Closed-walk bounds for the Γ-matrix Kitaev model on the bond-decorated kagome lattice

Spins 3/2, each with five anticommuting Hermitian matrices Γ that square to 1, sit on the infinite kagome lattice with an extra site on every bond. Its 2D cell has nine sites (A1 to A3, B1 to B6), and B2(0,−1) is B2 shifted by (0,−1) cells. Each cell's twelve bonds are equivalent, with K = 1: A1–B1, A1–B2, A1–B4, A1–B5, A2–B1, A2–B2(0,−1), A2–B3, A2–B6(−1,0), A3–B3, A3–B4, A3–B5(1,−1), A3–B6.
A site uses a different Γ for each of its bonds in H = Σ K ΓᵢΓⱼ. Bound the ground-state energy per site, e, without assuming a flux sector.

Bounds are rounded outwards (lower ones down, upper ones up). Gaps come from the printed bounds.

Kitaev's mapping turns H into free Majorana fermions with conserved bond signs uᵢⱼ = −uⱼᵢ = ±1. For the best signs, e = −⟨|ε|⟩/2, averaged over the eigenvalues ε of Mᵢⱼ = iKuᵢⱼ. Row sums show |ε| ≤ 4. The moments μₙ = ⟨εⁿ⟩ count closed walks, and odd loops cancel against their reverses. Let w₁ be the mean product of iu around these loops, from −1 (π flux) to 1:
w₁: A1–B1–A2–B3–A3–B4, two hexagons a cell
With ΣK² = 4 at A1 and 2 at B1,
  μ₂ = 8/3
  μ₄ = 40/3
  μ₆ = 224/3 + (8/3)w₁
  μ₈ = 1336/3 + (128/3)w₁
  μ₁₀ = 8288/3 + (1400/3)w₁

Per cell, M maps the amplitudes of six B sites onto only three A sites, so 1/3 of the modes are zero in every sector. Leaving those out makes μ₀ = 2/3. Cauchy–Schwarz gives e ≥ −√(μ₀μ₂)/2 ≥ −0.6667. An even polynomial that touches t = |ε| from above at 3/2 and 5/2 uses more:
  17775 + 15244t² − 1328t⁴ + 64t⁶ − 30720t = (2t − 3)²(2t − 5)²(79 + 32t + 4t²) ≥ 0.
Averaging gives 30720⟨|ε|⟩ ≤ 118718/3 + (512/3)w₁, which is at most 119230/3, at w₁ = 1. So e ≥ −11923/18432 > −0.6469.

For a trial sector, take u = 1 along each bond as listed. Then w₁ = 1, and this sector has μ₄ = 40/3 and μ₆ = 232/3. Hölder's inequality gives e ≤ −√(μ₂³/μ₄)/2 ≤ −0.5962, and polynomials under |ε| of degree 8, 12, 16, 20 and 60 give −0.6412, −0.6455, −0.6460, −0.6460 and −0.6460. An uncertified band sum is −0.6460.

Any even polynomial above |ε| on [0, 4] bounds e from below once every loop is given its worst flux. A linear program picks one of each degree, and Sturm's theorem checks it. The last two columns describe the uncertified optimum, and unlike the others use that two loops' signs can fix a third's.
degree | loop types | e ≥ | relative gap to −0.6460 | touches at t | w₁
2 | 0 | −0.6667 | 3.2% | 2.0 | –
4 | 0 | −0.6571 | 1.7% | 1.9, 4.0 | –
6 | 1 | −0.6468 | 0.12% | 1.6, 2.6 | 1
8 | 1 | −0.6466 | 0.093% | 1.5, 2.5, 4.0 | 1
10 | 1 | −0.6461 | 0.015% | 1.5, 2.2, 2.7 | 1
12 | 3 | −0.6461 | 0.015% | 1.5, 2.1, 2.7, 4.0 | 1
14 | 4 | −0.6461 | 0.015% | 1.4, 1.9, 2.3, 2.7 | 1
16 | 8 | −0.6461 | 0.015% | 1.4, 1.8, 1.9, 2.3, 2.7 | 1
18 | 12 | −0.6461 | 0.015% | 1.4, 1.7, 2.1, 2.2, 2.4, 2.5, 2.7 | 1
20 | 19 | −0.6461 | 0.015% | 1.4, 1.7, 2.1, 2.2, 2.4, 2.7 | 1

The best lower bound is the table's entry for degree 10, from a separate polynomial that isn't printed. So −0.6461 ≤ e ≤ −0.6460. At degree 20, and using that two loops' signs can fix a third's, w₁ ≤ 0.94 would force e ≥ −0.6459, so over 97% of those hexagons have zero flux.